Power iteration with two-sided bounds for Rydberg atoms with blockade on two triangles that share a side

The bonds ⟨ij⟩ are 1–2, 1–3, 2–3, 2–4, 3–4. Each atom is 0 or 1 (excited, at energy δ), and bonded atoms are never both excited. Each allowed flip has amplitude −g. Enclose the lowest eigenvalue E₀ for
  (a) g = 1; δ = 2
  (b) g = 1 on sites 1, 4 and 2 elsewhere; δ = 4 on sites 1, 4 and −2 elsewhere
  (c) g = 1; δ = −4
  (d) g = 2; δ = −1

Bounds are rounded outwards (lower ones down, upper ones up). Percentages come from the rounded numbers as printed.

(a) No off-diagonal element is positive, so by Perron–Frobenius some ground state is nonnegative and has every symmetry. Up to the site permutations (1 4) and (2 3), the amplitudes (with their weights) are ψ₁ on 0000 (1), ψ₂ on 1000 (2), ψ₃ on 0100 (2), ψ₄ on 1001 (1). The weight w counts the configurations that share an amplitude. H is symmetric for the squared norm Σ wψ², and ⟨H⟩ = Σ wψ(Hψ)/Σ wψ². On the amplitudes, H acts as
  (Hψ)₁ = −2ψ₂ − 2ψ₃
  (Hψ)₂ = −ψ₁ + 2ψ₂ − ψ₄
  (Hψ)₃ = −ψ₁ + 2ψ₃
  (Hψ)₄ = −2ψ₂ + 4ψ₄

For any positive ψ, E₀ lies between the least and the greatest ratio Hψ/ψ (Collatz–Wielandt), taken entry by entry. A well-chosen constant minus H amplifies the ground state. Apply 4 − H repeatedly, removing common factors. Each row gives valid bounds, rounded outwards, with the first entry that sets each, and the best are kept:
ψ | Hψ | least ratio | greatest ratio
(1, 1, 1, 1) | (−4, 0, 1, 2) | −4.0000 (ψ₁) | 2.0000 (ψ₄)
(8, 4, 3, 2) | (−14, −2, −2, 0) | −1.7500 (ψ₁) | 0.0000 (ψ₄)
(23, 9, 7, 4) | (−32, −9, −9, −2) | −1.3914 (ψ₁) | −0.5000 (ψ₄)
(124, 45, 37, 18) | (−164, −52, −50, −18) | −1.3514 (ψ₃) | −1.0000 (ψ₄)
(330, 116, 99, 45) | (−430, −143, −132, −52) | −1.3334 (ψ₃) | −1.1555 (ψ₄)
The last ψ has ⟨H⟩ = −203552/157439 ≤ −1.2928.

Hence −1.3334 ≤ E₀ ≤ −1.2928, a gap of 3.1% of the trial energy's depth below the best unsymmetrized configuration (at 0). Numerically (uncertified) E₀ ≈ −1.2933, so the lower bound has 99% of the slack.

(b) Now
  (Hψ)₁ = −2ψ₂ − 4ψ₃
  (Hψ)₂ = −ψ₁ + 4ψ₂ − ψ₄
  (Hψ)₃ = −2ψ₁ − 2ψ₃
  (Hψ)₄ = −2ψ₂ + 8ψ₄

Apply 7 − H repeatedly:
ψ | Hψ | least ratio | greatest ratio
(1, 1, 1, 1) | (−6, 2, −4, 6) | −6.0000 (ψ₁) | 6.0000 (ψ₄)
(13, 5, 11, 1) | (−54, 6, −48, −2) | −4.3637 (ψ₃) | 1.2000 (ψ₂)
(145, 29, 125, 9) | (−558, −38, −540, 14) | −4.3200 (ψ₃) | 1.5556 (ψ₄)
The last ψ has ⟨H⟩ = (−80910 − 2204 − 135000 + 126)/(21025 + 1682 + 31250 + 81) ≤ −4.0339.

Hence −4.32 ≤ E₀ ≤ −4.0339, a gap of 14% of the trial energy's depth below the best unsymmetrized configuration (at −2). Numerically E₀ ≈ −4.0866, so the lower bound has 82% of the slack.

(c) Now
  (Hψ)₁ = −2ψ₂ − 2ψ₃
  (Hψ)₂ = −ψ₁ − 4ψ₂ − ψ₄
  (Hψ)₃ = −ψ₁ − 4ψ₃
  (Hψ)₄ = −2ψ₂ − 8ψ₄

Apply −2 − H repeatedly:
ψ | Hψ | least ratio | greatest ratio
(1, 1, 1, 1) | (−4, −6, −5, −10) | −10.0000 (ψ₄) | −4.0000 (ψ₁)
(2, 4, 3, 8) | (−14, −26, −14, −72) | −9.0000 (ψ₄) | −4.6666 (ψ₃)
(5, 9, 4, 28) | (−26, −69, −21, −242) | −8.6429 (ψ₄) | −5.2000 (ψ₁)
(16, 51, 13, 186) | (−128, −406, −68, −1590) | −8.5484 (ψ₄) | −5.2307 (ψ₃)
(48, 152, 21, 609) | (−346, −1265, −132, −5176) | −8.4992 (ψ₄) | −6.2857 (ψ₃)
The last ψ has ⟨H⟩ = −3558896/420275 ≤ −8.4680.

Hence −8.4992 ≤ E₀ ≤ −8.4680, a gap of 6.7% of the trial energy's depth below the best unsymmetrized configuration (at −8). Numerically E₀ ≈ −8.4735, so the lower bound has 82% of the slack.

(d) Now
  (Hψ)₁ = −4ψ₂ − 4ψ₃
  (Hψ)₂ = −2ψ₁ − ψ₂ − 2ψ₄
  (Hψ)₃ = −2ψ₁ − ψ₃
  (Hψ)₄ = −4ψ₂ − 2ψ₄

Apply 1 − H repeatedly:
ψ | Hψ | least ratio | greatest ratio
(1, 1, 1, 1) | (−8, −5, −3, −6) | −8.0000 (ψ₁) | −3.0000 (ψ₃)
(9, 6, 4, 7) | (−40, −38, −22, −38) | −6.3334 (ψ₂) | −4.4444 (ψ₁)
(49, 44, 26, 45) | (−280, −232, −124, −266) | −5.9112 (ψ₄) | −4.7692 (ψ₃)
(329, 276, 150, 311) | (−1704, −1556, −808, −1726) | −5.6377 (ψ₂) | −5.1793 (ψ₁)
The last ψ has ⟨H⟩ = −2198714/402314 ≤ −5.4651.

Hence −5.6377 ≤ E₀ ≤ −5.4651, a gap of 5.0% of the trial energy's depth below the best unsymmetrized configuration (at −2). Numerically E₀ ≈ −5.4737, so the lower bound has 95% of the slack.